Grand potential of free fermions on a three-dimensional net with coordination 5, 6 and 7 at T = 1

The infinite net has sites A, B and C in each cell (r₁,r₂,r₃). The bonds are A–A(0,1,0), A–B, A–C, A–C(0,−1,0), B–B(0,0,1), B–B(0,1,−1), B–C(−1,0,0), C–C(0,1,0), C–C(0,0,1) and their translates, where a bare letter means cell 0. Spinless fermions hop with the one-particle matrix h, whose elements are −1 on every bond, with site energies 1 measured from the chemical potential. With Boltzmann's constant 1, bound W = 1/2 − T ln 2 − Ω, where Ω is the grand potential per site.

Bounds are rounded outwards (lower ones down, upper ones up), and the gaps between them come from the printed numbers.

Over h's eigenvalues ε, Ω = ⟨ε⟩/2 − T⟨ln 2cosh(ε/2T)⟩. So W is the mean of g(x) = ln cosh((1/2)√x) over the spectrum of x = h². As a sum of T ln(1 + x/ν²) over Matsubara frequencies ν, g has derivatives of alternating sign. The absolute entries of h map the site weights (2, 2, 3) to (14, 15, 21), at most 15/2 times as much, so x ≤ 225/4.

Summing the squares in a row of hᵏ gives the diagonal of h²ᵏ.
At A, h²: 6×1² = 6; h⁴: 6² + 3×2² + 17×1² = 65; h⁶: 13² + 2×11² + 3×10² + 11×3² + 18×2² + 28×1² = 910; h⁸: 65² + 3×34² + 26² + 2×23² + 2×22² + 4×21² + 2×20² + 2×14² + 2×13² + 2×11² + 14×6² + 6×5² + 14×4² + 30×3² + 25×2² + 50×1² = 15229.
At B, h²: 7×1² = 7; h⁴: 7² + 12×2² + 18×1² = 115; h⁶: 19² + 3×17² + 2×16² + 13² + 2×6² + 2×5² + 2×4² + 22×3² + 14×2² + 34×1² = 2351.
At C, h²: 8×1² = 8; h⁴: 8² + 11×2² + 17×1² = 125; h⁶: 2×19² + 3×17² + 16² + 2×10² + 2×5² + 2×4² + 27×3² + 10×2² + 26×1² = 2436.

For k = 0, 1, …, the moments mₖ = ⟨xᵏ⟩ begin 1, 7, 305/3, 1899, 120649/3, 914917, 65326985/3, 534631447. The means of (225/4 − x)xᵏ begin 197/4, 3505/12, 15279/4, 799229/12, 5389007/4, 356261035/12.

A Gauss, Radau or Lobatto rule replaces the spectrum by a few weighted nodes with the same moments up to order K, fixing none, one or both ends of x's range as nodes. The others are the roots of a polynomial that is orthogonal under the weight which vanishes at those ends. The rule integrates a Hermite interpolant of g, whose remainder has one sign, so rules with a node at 0 give lower bounds and the others upper bounds.
K = 1: Lobatto gives (197/225) g(0) + (28/225) g(225/4), so W ≥ 0.380.
   Gauss gives g(7), so W ≤ 0.699.
K = 2: Radau gives (158/305) g(0) + (147/305) g(305/21), so W ≥ 0.594.
   Radau gives 0.97875 g(3505/591) + 0.02125 g(225/4) ≈ 0.596 + 0.065, so W ≤ 0.661.
K = 3: Lobatto gives 0.4785 g(0) + 0.5173 g(13.08) + 0.004169 g(225/4) ≈ 0 + 0.5906 + 0.0127, so W ≥ 0.603.
   Gauss, from the roots of 237x² − 5343x + 13306, gives 0.7537 g(2.851) + 0.2463 g(19.69) ≈ 0.242 + 0.379, so W ≤ 0.621.
K = 4: Radau, from the roots of 6653x² − 199011x + 1085534, gives 0.3398 g(0) + 0.51484 g(7.1763) + 0.145375 g(22.7367) ≈ 0 + 0.36691 + 0.24706, so W ≥ 0.6139.
   Radau, from the roots of x² − 21.053x + 47.301, gives 0.723127 g(2.5574) + 0.276086 g(18.496) + 0.000786588 g(225/4) ≈ 0.2101 + 0.4060 + 0.0024, so W ≤ 0.6185.
K = 5: Lobatto, from the roots of x² − 28.605x + 146.06, gives 0.3235 g(0) + 0.51342 g(6.654) + 0.16291 g(21.95) + 0.00013838 g(225/4) ≈ 0 + 0.3438 + 0.2702 + 0.0004, so W ≥ 0.6144.
   Gauss, from the roots of 1106536x³ − 40841331x² + 355075369x − 434637462, gives 0.558745 g(1.4593) + 0.342590 g(11.015) + 0.0986650 g(24.434) ≈ 0.0963 + 0.3432 + 0.1762, so W ≤ 0.6157.

Gaps are relative to the last row's midpoint, W ≈ 0.615, and some odd K are skipped.
K | W ≥ | W ≤ | gap/W
6 | 0.61517 | 0.61554 | 0.060%
7 | 0.61521 | 0.61533 | 0.020%
8 | 0.615280 | 0.615314 | 0.0055%
10 | 0.6152902 | 0.6152934 | 0.00052%
12 | 0.61529119 | 0.61529151 | 5.2×10⁻⁵%
These rules and 14 exact moments took 0.3 s. The high-temperature series begins with about 0.875000 − 0.529514 + 0.659375 − 1.05977 ≈ −0.05491, with growing terms from the second on. At K = 8, knowing only x ≤ 225/2 gives W ≤ 0.615320, and having no ceiling W ≤ 0.615327, which multiply the gap by 1.2 and 1.4.

Now reverse the hopping's sign on the A–A(0,1,0) bonds.
At A, h²: 6×1² = 6; h⁴: 6² + 2×3² + 3×2² + 15×1² = 81; h⁶: 18² + 3×13² + 2×12² + 2×6² + 6×4² + 7×3² + 14×2² + 32×1² = 1438.
At B, h²: 7×1² = 7; h⁴: 7² + 12×2² + 18×1² = 115; h⁶: 19² + 3×17² + 2×16² + 13² + 6×6² + 2×5² + 4×4² + 26×3² + 6×2² + 30×1² = 2527.
At C, h²: 8×1² = 8; h⁴: 8² + 11×2² + 17×1² = 125; h⁶: 20² + 2×19² + 17² + 2×13² + 2×12² + 2×5² + 2×4² + 23×3² + 12×2² + 30×1² = 2404.
The moments become 1, 7, 107, 2123, 144713/3, 3588671/3, …, first differing at m₂. With the same K for both models, it takes K = 4 to prove that this raises Ω, by W ≤ 0.6123 against the old bound, W ≥ 0.6139.